Bound states of a network with two attractive vertices and one lead

The wires are AB, BC, BD, CF, DE, EG, FI, GH, HI, IJ, JK, KL, LM, MN of length 1. A half-infinite lead starts at J. A continuous ψ has the energy ∫ψ′² + Σαψ(vertex)², with α = −1/2 at H and L; α = 0 at A, J and N; α = 1 at B, C, D, E, F and M; α = 2 at G, I and K. Count the levels λ = −κ² below the continuum, and bound them.

Bounds on λ and κ are rounded outwards (lower ones down, upper ones up).

For given vertex values, named after the vertices, the least energy is approached with ψ linear on the wires and nearly constant on the leads:

A² + 4B² + 3C² + 3D² + 3E² + 3F² + 4G² + 3H²/2 + 5I² + 2J² + 4K² + 3L²/2 + 3M² + N² − 2AB − 2BC − 2BD − 2CF − 2DE − 2EG − 2FI − 2GH − 2HI − 2IJ − 2JK − 2KL − 2LM − 2MN
= (A − B)² + (N − M)² + 2(M − L/2)² + (L − K)² + 3(K − J/3)² + (5/3)(J − 3I/5)² + 3(B − C/3 − D/3)² + (8/3)(C − D/8 − 3F/8)² + (21/8)(D − 8E/21 − F/21)² + (55/21)(E − F/55 − 21G/55)² + (144/55)(F − G/144 − 55I/144)² + (521/144)(G − 144H/521 − I/521)² + (1275/1042)(H − 348I/425)² + (1359/425)I².

No square is negative, so nothing lies below zero.

Cutting every wire at its midpoint lowers all levels, and forcing ψ = 0 at a vertex's neighbours raises the lowest. Either way, each attractive vertex is left at the centre of a star, whose κ solves one equation.

vertex | cut star | pinned star
H, L | κ[2 tanh(κ/2)] = 1/2, κ ≤ 0.723 | unbound: Σ1/ℓ = 2 ≥ 1/2

So the stars only exclude levels below −0.523.

With R the inverse of the zero-energy form's matrix, changing one α by −1/Rᵥᵥ makes that form singular, and a level passes through zero.

vertex | α | Rᵥᵥ | the count becomes
A | 0 | 1.447 | 1 for α < about −0.691
B | 1 | 0.4469 | 1 for α < about −1.24
C | 1 | 0.4447 | 1 for α < about −1.25
D | 1 | 0.4456 | 1 for α < about −1.24
E | 1 | 590/1359 | 1 for α < −769/590 ≈ −1.30
F | 1 | 0.4280 | 1 for α < about −1.34
G | 2 | 0.3551 | 1 for α < about −0.816
H | −1/2 | 1.027 | 1 for α < about −1.47
I | 2 | 425/1359 | 1 for α < −509/425 ≈ −1.20
J | 0 | 538/755 | 1 for α < −755/538 ≈ −1.40
K | 2 | 0.4125 | 1 for α < about −0.424
L | −1/2 | 1.413 | 1 for α < about −1.21
M | 1 | 0.8531 | 1 for α < about −0.172
N | 0 | 1.853 | 1 for α < about −0.540